Sums of squares for a spin-½ chain with XZX, XZ and Z terms

Each site n ∈ ℤ has a spin ½, with Pauli matrices Xₙ, Yₙ, Zₙ, and

H = Σₙ [−XₙZₙ₊₁Xₙ₊₂ + 0.75 XₙZₙ₊₁ − 0.5 Zₙ].

Bound the ground-state energy per site, e, by writing H as a constant plus squares.

Bounds are rounded outwards (lower ones down, upper ones up), but values after ≈ are rounded to the nearest. Gaps come from the printed numbers, unless stated otherwise.

Term by term, e ≥ −2.25. Anticommuting terms do better, with a term shared among its translates where that helps: (−X₁Z₂X₃ − 0.5Z₁)² = 1.25 and (0.375X₁Z₂ + 0.375X₂Z₃)² = 0.28125, so e ≥ −√1.25 − √0.28125 ≥ −1.649.

A square A†A has a nonnegative mean, and a Pauli string's lies in [−1, 1]. Write ≃ for equality once summed over translates.
A = 6 + 5X₁Z₂ − 4X₂Z₃X₄ has A†A = 77 + 60X₁Z₂ − 48X₂Z₃X₄ ≃ 77 + 60X₁Z₂ − 48X₁Z₂X₃.
B = 6 − 5Z₁ − 4X₁Z₂X₃ has B†B = 77 − 60Z₁ − 48X₁Z₂X₃.
The summand of H is then ≃ (1/80) A†A + (1/120) B†B − 77/48, so e ≥ −77/48 ≈ −1.6042.

A better choice:
C = 3Z₂ + 7X₃ − 3X₁Z₂ + 4X₂X₃ has C†C = 83 − 18X₁ + 56X₂ + 42Z₂X₃ − 42X₁Z₂X₃ ≃ 83 + 38X₁ + 42Z₁X₂ − 42X₁Z₂X₃.
D = 6 − 2Z₂ + X₃ + 2X₁Z₂ + X₂Z₃ − 4X₂Z₃X₄ has D†D = 62 − 8X₁ − 24Z₂ + 12X₃ − 8X₄ + 24X₁Z₂ + 12X₂Z₃ − 4Z₂X₃ + 4X₁Z₂X₃ − 48X₂Z₃X₄ ≃ 62 − 4X₁ − 24Z₁ + 36X₁Z₂ − 4Z₁X₂ − 44X₁Z₂X₃.
The summand of H is then ≃ (1/504) C†C + (1/48) D†D − 367/252 + (1/126) X₁, so e ≥ −367/252 − 1/126 = −41/28 ≈ −1.4643.

Matrix-product states of bond dimension χ give e ≤ −1.3965 (χ = 2), −1.39719 (χ = 4) and −1.39720 (χ = 8 to 32). From its unrounded means, the best has ⟨C†C⟩ = 6.85 and ⟨D†D⟩ = 2.404. With their weights these contribute 0.0136 + 0.0501 = 0.0637 to its excess of about 0.0671 over −41/28, and the leftover strings the rest. The best product state found has −1.15059, which puts the correlation energy at about 0.24661. Gaps to −1.39720 below are fractions of that.

A semidefinite program finds the best squares built from all strings, of limited length, in a window of sites, with leftover terms of H bounded by their size:

most factors | most sites spanned | window | strings | e ≥ | gap | time
1 | 1 | 4 | 13 | −1.876 | 194% | 0.02 s
1 | 1 | 12 | 37 | −1.874 | 193% | 0.04 s
2 | 2 | 4 | 40 | −1.416 | 7.6% | 0.04 s
2 | 2 | 10 | 112 | −1.4020 | 1.9% | 0.3 s
2 | 3 | 6 | 100 | −1.4004 | 1.3% | 0.2 s
3 | 3 | 4 | 112 | −1.416 | 7.6% | 0.2 s
3 | 3 | 6 | 208 | −1.4004 | 1.3% | 2 s
2 | 3 | 10 | 184 | −1.39782 | 0.25% | 2 s

So −1.39782 ≤ e ≤ −1.39720. The lower bound comes from the row (2, 3, 10), by a separate certificate that is not printed. The row (2, 3, 6) falls from −1.4004 to −1.4008 when the squares may not use ZₙXₙ₊₁ anywhere, −1.4008 without Xₙ, −1.4007 without XₙYₙ₊₁, −1.4005 without Zₙ, −1.4005 without YₙXₙ₊₁ and −1.4005 without XₙXₙ₊₂. Dropping XₙXₙ₊₁ or ZₙZₙ₊₁ alone widens its unrounded gap by under 2%. Other strings, which it uses no more than these, were not tested.

uncertified mean | best row's optimum | trial state
XₙZₙ₊₁Xₙ₊₂ | 0.741 | 0.741
XₙZₙ₊₁ | −0.560 | −0.560
Zₙ | 0.475 | 0.473
Xₙ | −0.566 | −0.569
ZₙXₙ₊₁ | −0.556 | −0.558